Density-matrix bounds for nitrogen trifluoride (NF₃) along its umbrella motion at N, (6e, 6o)

The model geometry is C3v, with these bond lengths in Å: each N–F 1.35. Angle: F1–N–F2 102°. The three bonds of N make equal angles θ with a plane through it, and are tilted rigidly, at fixed azimuths, to θ = 0°, 10°, 15°, 20°, 25°, 30° and 40°. At each point H is the Coulomb Hamiltonian of 6 electrons in the 6 natural orbitals of a ¹A′ CASSCF/cc-pVDZ solution, with 14 inner orbitals (9 a′, 5 a″) kept full. This finite model is defined by its integrals in double precision, and its lower bounds say nothing about the continuum.

Orbitals at 25° (Cs labels; main atomic weights):
1 (a′): σ(N–F); F 2p 53%, N 2p 41%
2 (a′): σ(N–F1); F1 2p 45%, N 2p 31%
3 (a″): σ(N–F2, N–F3); F2/F3 2p 68%, N 2p 31%
4 (a′): σ*(N–F); F 2p 40%, N 2p 26%, N 2s 24%
5 (a′): σ*(N–F1); N 2p 57%, F1 2p 19%
6 (a″): σ*(N–F2, N–F3); N 2p 57%, F2/F3 2p 30%

E(θ) is H's lowest singlet eigenvalue, in millihartree (mEh) from −352.553 hartree. The correlation energy will mean its depth below the restricted Hartree–Fock solution of H that is reached from Φ, the closed-shell determinant of these orbitals with most weight in that state. How do the lower bounds hold up along this path, and do MP2 or coupled cluster fall below them?

Energy bounds are rounded outwards (lower ones down, upper ones up), and MP2, CCSD and CCSD(T) energies towards E. The bounds' gaps, and the percentages that follow, come from the printed numbers.

⟨H⟩ is linear in the one- and two-electron density matrices (the moments), so its minimum under conditions that every state obeys is a lower bound, here certified in interval arithmetic. The minimizing moments are called the optimum. With annihilators a, occupations n = a†a and their total N, ⟨B†B⟩ ≥ 0 for any linear combination B of monomials aa (D), a†a† (Q) or a†a (G). For aaa (T1) or a†aa (T2), the three-electron terms cancel in ⟨B†B + BB†⟩ ≥ 0. The moments are spin-invariant, and obey the sum rules ⟨X(N − 6)⟩ = ⟨XS_z⟩ = 0 for X = 1 or a†a.

Full CI gives the trial state Ψ (¹A′), which is numerically exact, so the gaps below are the lower bounds' own slack.
θ | natural occupations | weight of Φ | correlation energy | E ≤
0° | 1.97 1.95 1.95 0.06 0.03 0.03 | 0.94 | 112 | 12.205
10° | 1.96 1.96 1.95 0.07 0.03 0.03 | 0.93 | 120 | −41.442
15° | 1.96 1.96 1.95 0.06 0.03 0.03 | 0.94 | 118 | −76.925
20° | 1.96 1.96 1.96 0.06 0.04 0.04 | 0.94 | 117 | −103.665
25° | 1.96 1.96 1.96 0.05 0.04 0.04 | 0.94 | 116 | −116.378
30° | 1.96 1.96 1.96 0.05 0.04 0.04 | 0.94 | 117 | −109.709
40° | 1.96 1.95 1.95 0.05 0.05 0.05 | 0.93 | 124 | 2.103

Lower bounds, with each gap as a share of the correlation energy:
θ | DQ | DQG | DQG+T1 | DQG+T1+T2
0° | −181.9 (173%) | 1.89 (9.2%) | 10.765 (1.3%) | 12.040 (0.15%)
10° | −263 (185%) | −46.82 (4.5%) | −42.739 (1.1%) | −41.590 (0.12%)
15° | −298 (187%) | −81.89 (4.2%) | −78.161 (1.0%) | −77.071 (0.12%)
20° | −328 (192%) | −108.44 (4.1%) | −104.865 (1.0%) | −103.812 (0.13%)
25° | −347 (199%) | −121.19 (4.1%) | −117.585 (1.0%) | −116.530 (0.13%)
30° | −352 (207%) | −114.80 (4.4%) | −110.974 (1.1%) | −109.870 (0.14%)
40° | −283 (230%) | −3.67 (4.7%) | 0.499 (1.3%) | 1.886 (0.18%)
mean seconds | 0.04 | 0.07 | 0.1 | 0.5

Next is the DQG optimum, uncertified. An eigenvalue is the least value of a condition's mean square over B with coefficients of norm 1 (– if above −10⁻⁵).
θ | DQG gap | largest difference from Ψ's occupations | T1 eigenvalue | T2 eigenvalue | gap closed by T1
0° | 10.315 | 0.0063 | −0.0094 | −0.014 | 86%
10° | 5.378 | 0.0067 | −0.0055 | −0.0081 | 76%
15° | 4.965 | 0.0065 | −0.0058 | −0.0075 | 75%
20° | 4.775 | 0.0060 | −0.0057 | −0.0071 | 75%
25° | 4.812 | 0.0057 | −0.0053 | −0.0068 | 75%
30° | 5.091 | 0.0055 | −0.0050 | −0.0072 | 75%
40° | 5.773 | 0.0052 | −0.0041 | −0.0071 | 72%

At 0°, where the DQG gap is largest in mEh, Ψ has the leading weights |222000⟩ 0.940, |112110⟩ 0.0089, |121101⟩ 0.0089 (digits are occupations of that point's natural orbitals, in order). The DQG optimum violates T1, for example on orbitals 1 [σ(N–F)], 5 [σ*(N–F1)] and 6 [σ*(N–F2, N–F3)]. For B = a₆↑a₅↑a₁↓ (braces are anticommutators), {B†, B} = n₁↓n₅↑n₆↑ + (1−n₁↓)(1−n₅↑)(1−n₆↑) = 1 − n₁↓ − n₅↑ − n₆↑ + n₁↓n₅↑ + n₁↓n₆↑ + n₅↑n₆↑ has the mean 0.006 in Ψ, but −0.004 in that optimum. Alone, this inequality gives E ≥ 2.12, closing 2.2% of the gap.

That optimum also violates T2, for example on orbitals 1 [σ(N–F)] and 4 [σ*(N–F)]. For B = a†₁↓a₄↑a₁↑, {B†, B} = n₁↑(1−n₁↓)n₄↑ + (1−n₁↑)n₁↓(1−n₄↑) = n₁↓ − n₁↑n₁↓ + n₁↑n₄↑ − n₁↓n₄↑ has the mean 0.006 in Ψ, but −0.003 in that optimum. Alone, this inequality gives E ≥ 2.11, closing 2.1% of the gap.

At 25°, Ψ has the leading weights |222000⟩ 0.939, |112110⟩ 0.010, |121101⟩ 0.010. The DQG optimum violates T1, for example on orbitals 1 [σ(N–F)], 2 [σ(N–F1)], 3 [σ(N–F2, N–F3)], 4 [σ*(N–F)], 5 [σ*(N–F1)] and 6 [σ*(N–F2, N–F3)]. Take B₁ = a₅↑a₃↑a₁↑, B₂ = a₆↑a₂↑a₁↑ and B₃ = a₄↑a₃↑a₁↑.
rounded mean of | Ψ | DQG
{B₁†, B₁} = n₁↑n₃↑n₅↑ + (1−n₁↑)(1−n₃↑)(1−n₅↑) = 1 − n₁↑ − n₃↑ − n₅↑ + n₁↑n₃↑ + n₁↑n₅↑ + n₃↑n₅↑ | 0.0123 | 0.0127
{B₂†, B₂} = n₁↑n₂↑n₆↑ + (1−n₁↑)(1−n₂↑)(1−n₆↑) | 0.0123 | 0.0127
{B₃†, B₃} = n₁↑n₃↑n₄↑ + (1−n₁↑)(1−n₃↑)(1−n₄↑) | 0.0060 | 0.0027
{B₁†, B₂} = [n₁↑ + (1−n₁↑)]a†₃↑a†₅↑a₆↑a₂↑ = a†₃↑a†₅↑a₆↑a₂↑ | 0.0081 | 0.0101
{B₁†, B₃} = [n₁↑n₃↑ − (1−n₁↑)(1−n₃↑)]a†₅↑a₄↑ = −(1 − n₁↑ − n₃↑)a†₅↑a₄↑ | 0.0034 | 0.0030
{B₂†, B₃} = [n₁↑ + (1−n₁↑)]a†₂↑a†₆↑a₄↑a₃↑ = a†₂↑a†₆↑a₄↑a₃↑ | −0.0034 | −0.0030
For B = B₁ − B₂ − B₃, the last column gives ⟨B†B + BB†⟩ = 0.0127 + 0.0127 + 0.0027 − 2×0.0101 − 2×0.0030 − 2×0.0030 = −0.0041, against 0.0008 in Ψ. Alone, this 3×3 block gives E ≥ −121.00, closing 3.9% of the gap.

That optimum also violates T2, for example on orbitals 1 [σ(N–F)], 3 [σ(N–F2, N–F3)], 4 [σ*(N–F)], 5 [σ*(N–F1)] and 6 [σ*(N–F2, N–F3)]. Take B₁ = a†₄↓a₅↑a₁↑, B₂ = a†₅↓a₆↑a₃↑ and B₃ = a†₅↓a₄↑a₁↑, with {B₁†, B₂} = 0.
rounded mean of | Ψ | DQG
{B₁†, B₁} = n₁↑(1−n₄↓)n₅↑ + (1−n₁↑)n₄↓(1−n₅↑) = n₄↓ − n₁↑n₄↓ + n₁↑n₅↑ − n₄↓n₅↑ | 0.0183 | 0.0237
{B₂†, B₂} = n₃↑(1−n₅↓)n₆↑ + (1−n₃↑)n₅↓(1−n₆↑) | 0.0057 | 0.0063
{B₃†, B₃} = n₁↑n₄↑(1−n₅↓) + (1−n₁↑)(1−n₄↑)n₅↓ | 0.0100 | 0.0047
{B₁†, B₃} = −[n₁↑ + (1−n₁↑)]a†₅↑a†₅↓a₄↓a₄↑ = −a†₅↑a†₅↓a₄↓a₄↑ | −0.0071 | −0.0097
{B₂†, B₃} = [(1−n₅↓) + n₅↓]a†₃↑a†₆↑a₄↑a₁↑ = a†₃↑a†₆↑a₄↑a₁↑ | 0.0045 | 0.0040
For B = B₁ − B₂ + 2B₃, the last column gives ⟨B†B + BB†⟩ = 0.0237 + 0.0063 + 4×0.0047 − 4×0.0097 − 4×0.0040 = −0.0060, against 0.0176 in Ψ. Alone, this 3×3 block gives E ≥ −121.11, closing 1.7% of the gap.

At 40°, Ψ has the leading weights |222000⟩ 0.932, |112101⟩ 0.010, |121011⟩ 0.010. The DQG optimum violates T1, for example on orbitals 1 [σ(N–F)], 2 [σ(N–F1)], 4 [σ*(N–F1)] and 6 [σ*(N–F)]. Take B₁ = a₄↑a₂↑a₁↑ and B₂ = a₆↑a₂↑a₁↑.
rounded mean of | Ψ | DQG
{B₁†, B₁} = n₁↑n₂↑n₄↑ + (1−n₁↑)(1−n₂↑)(1−n₄↑) = 1 − n₁↑ − n₂↑ − n₄↑ + n₁↑n₂↑ + n₁↑n₄↑ + n₂↑n₄↑ | 0.0027 | 0.0029
{B₂†, B₂} = n₁↑n₂↑n₆↑ + (1−n₁↑)(1−n₂↑)(1−n₆↑) | 0.0052 | 0.0015
{B₁†, B₂} = [n₁↑n₂↑ − (1−n₁↑)(1−n₂↑)]a†₄↑a₆↑ = −(1 − n₁↑ − n₂↑)a†₄↑a₆↑ | 0.0036 | 0.0032
In the last column the cross term's size exceeds the Cauchy–Schwarz limit √(0.0029×0.0015) = 0.0021. For B = B₁ − B₂, ⟨B†B + BB†⟩ = 0.0029 + 0.0015 − 2×0.0032 = −0.0020, against 0.0007 in Ψ. Alone, this 2×2 block gives E ≥ −3.59, closing 1.4% of the gap.

MP2, CCSD (iterated from the CISD amplitudes) and CCSD(T) are floating-point values for the same H, on the restricted Hartree–Fock solution that Φ relaxes to.
θ | HOMO–LUMO gap (hartree) | MP2 | CCSD | CCSD(T)
0° | 1.06 | 46.5 | 13.21 | 12.48
10° | 1.09 | −5.2 | −40.64 | −41.264
15° | 1.14 | −41.6 | −76.27 | −76.812
20° | 1.19 | −69.5 | −103.07 | −103.588
25° | 1.24 | −82.9 | −115.80 | −116.318
30° | 1.27 | −76.5 | −109.10 | −109.655
40° | 1.17 | 36.4 | 2.88 | 2.183
All the values shown lie above the upper bounds, and so above E.

One point's lower bound and another's upper bound enclose E(0°) − E(25°), which the trial energies put at 128.583.
conditions | at least | at most | width over that
DQG | 1.89 − (−116.378) = 118.268 | 12.205 − (−121.19) = 133.395 | 12%
DQG+T1 | 10.765 − (−116.378) = 127.143 | 12.205 − (−117.585) = 129.79 | 2.1%
DQG+T1+T2 | 12.040 − (−116.378) = 128.418 | 12.205 − (−116.530) = 128.735 | 0.25%
DQG proves that 25° is the lowest of these points in this orbital space, whereas DQ cannot rule out 0°, 10°, 15°, 20°, 30° or 40°.